Positive kernels for the spin-½ chain with Ising couplings (3/4)^(r − 1) and a transverse field

Each site n ∈ ℤ has a spin Sₙ of length ½ (ħ = 1), and

H = Σₙ Σᵣ J(r) SˣₙSˣₙ₊ᵣ + Σₙ [−0.5 Sᶻₙ],

with J(r) = (3/4)^(r − 1) for every r ≥ 1. Bound the ground-state energy per site, e, with no cut-off on the range.

Bounds are rounded outwards (lower ones down, upper ones up), and each term of a lower bound, such as the self-energy, is rounded down. Gaps and percentages come from the printed numbers.

For a block of ℓ adjacent spins with total spin T, let Q(ℓ) = (Tˣ)² ≥ 0. Summed over positions, it holds each pair at distance r < ℓ with weight 2(ℓ − r), and each (Sˣₙ)² with weight ℓ. Since J = 1, 3/4, 9/16, 27/64, 81/256, 243/1024, … is convex, the numbers a(ℓ) = [J(ℓ − 1) − 2J(ℓ) + J(ℓ + 1)]/2 are positive: a(4) = 9/512, a(5) = 27/2048, a(6) = 81/8192, a(7) ≈ 0.00742, …. Per site, the sum of a(ℓ)Q(ℓ) over ℓ ≥ 4 is ½G(0) (Sˣₙ)² + Σᵣ G(r) SˣₙSˣₙ₊ᵣ, where G equals J for r ≥ 3 and continues inwards along a straight line, G(2) = 45/64, G(1) = 27/32 and G(0) = 63/64. G is called a positive kernel because this operator is nonnegative. Odd blocks have half-integer spin and Q ≥ 1/4, so it is even at least (1/4)[a(5) + a(7) + …] ≥ 0.0075.

Taking that operator out of H leaves J − G = 5/32 at r = 1 and 3/64 at r = 2, the short-range terms, and the self-energy −(63/128) (Sˣₙ)² = −63/512. Apart from that constant, this is the sum of the translates of

K = (5/64) (Sˣ₁Sˣ₂ + Sˣ₂Sˣ₃) + (3/64) Sˣ₁Sˣ₃ − (1/6) (Sᶻ₁ + Sᶻ₂ + Sᶻ₃),

and so at least K's lowest level per site. The sectors of K begin at −0.2525 for even parity of the number of steps down from all spins up and −0.106 for odd. So e ≥ −0.2525 − 0.1231 + 0.0075 = −0.3681.

A matrix-product state of bond dimension 24, with blocks of over 49 spins bounded piecewise by Cauchy–Schwarz, gives e ≤ −0.300. It has ⟨Q(4)⟩ = 0.60, ⟨Q(5)⟩ = 0.69, ⟨Q(6)⟩ = 0.77, ⟨Q(7)⟩ = 0.86 and ⟨Q(12)⟩ = 1.27. Its Σ a(ℓ)[⟨Q(ℓ)⟩ − min Q(ℓ)] over 4 ≤ ℓ ≤ 49 is 0.0524, which is 77% of the gap from −0.300 down to −0.3681.

Using only blocks with ℓ ≥ 6 gives G(0), …, G(4) ≈ 0.7119, 0.6328, 0.5537, 0.4746, 0.3955, so J − G ≈ 0.3672, 0.1963, 0.0879, 0.0264. Sharing each remaining term unevenly among its copies on five spins gives

K = 0.06 Sˣ₁Sˣ₂ + 0.1236 Sˣ₂Sˣ₃ + 0.1236 Sˣ₃Sˣ₄ + 0.06 Sˣ₄Sˣ₅ + 0.06 Sˣ₁Sˣ₃ + 0.0763 Sˣ₂Sˣ₄ + 0.06 Sˣ₃Sˣ₅ + 0.04395 Sˣ₁Sˣ₄ + 0.04395 Sˣ₂Sˣ₅ + 0.0264 Sˣ₁Sˣ₅ − 0.02 Sᶻ₁ − 0.12 Sᶻ₂ − 0.22 Sᶻ₃ − 0.12 Sᶻ₄ − 0.02 Sᶻ₅.

The sectors of K begin at −0.26011 for even parity and −0.243 for odd. So e ≥ −0.2602 − 0.0890 (self-energy) + 0.0042 (odd blocks) − 0.0001 (rounding of the couplings) = −0.3451.

Below, couplings that fit in a cluster are bounded by minimizing over density matrices with equal left and right marginals. The longer ones are each set to their least value, −0.25 J(r), or absorbed in a kernel that equals J at those distances. It is the straight line, or an optimized one that may hold any squares of weighted sums of 25 adjacent spins and reweight the odd blocks. A gap is the distance to −0.300 as a fraction of |e| ≈ 0.300.

spins | ΣJ beyond the cluster | bond by bond | gap | straight line | gap | optimized | gap | its time
3 | 2.3 | −0.903 | 201% | −0.368 | 23% | −0.356 | 19% | 0.08 s
4 | 1.7 | −0.761 | 154% | −0.354 | 18% | −0.345 | 15% | 0.09 s
5 | 1.3 | −0.648 | 116% | −0.345 | 15% | −0.336 | 12% | 0.1 s
6 | 0.95 | −0.564 | 88% | −0.335 | 12% | −0.329 | 9.7% | 0.2 s
7 | 0.71 | −0.499 | 66% | −0.329 | 9.7% | −0.323 | 7.7% | 0.8 s

Altogether −0.323 ≤ e ≤ −0.300. The lower bound comes from the table's optimized entry for seven spins, by a separate certificate that is not printed. On seven spins the optimized kernel leaves a gap of 0.023, 8.7 times smaller than the 0.199 from bounding far bonds one by one. The kernels there, and the uncertified means of SˣₙSˣₙ₊ᵣ, are:

r | J | straight-line G | optimized G | mean with the optimized G | in the trial state
0 | – | 0.49 | 0.38 | – | –
1 | 1.0 | 0.44 | 0.35 | −0.044 | −0.053
2 | 0.75 | 0.40 | 0.31 | −0.016 | −0.017
3 | 0.56 | 0.36 | 0.28 | −0.009 | −0.008
4 | 0.42 | 0.31 | 0.26 | −0.009 | −0.003
5 | 0.32 | 0.27 | 0.24 | −0.016 | −0.001
6 | 0.24 | 0.22 | 0.21 | −0.044 | −0.001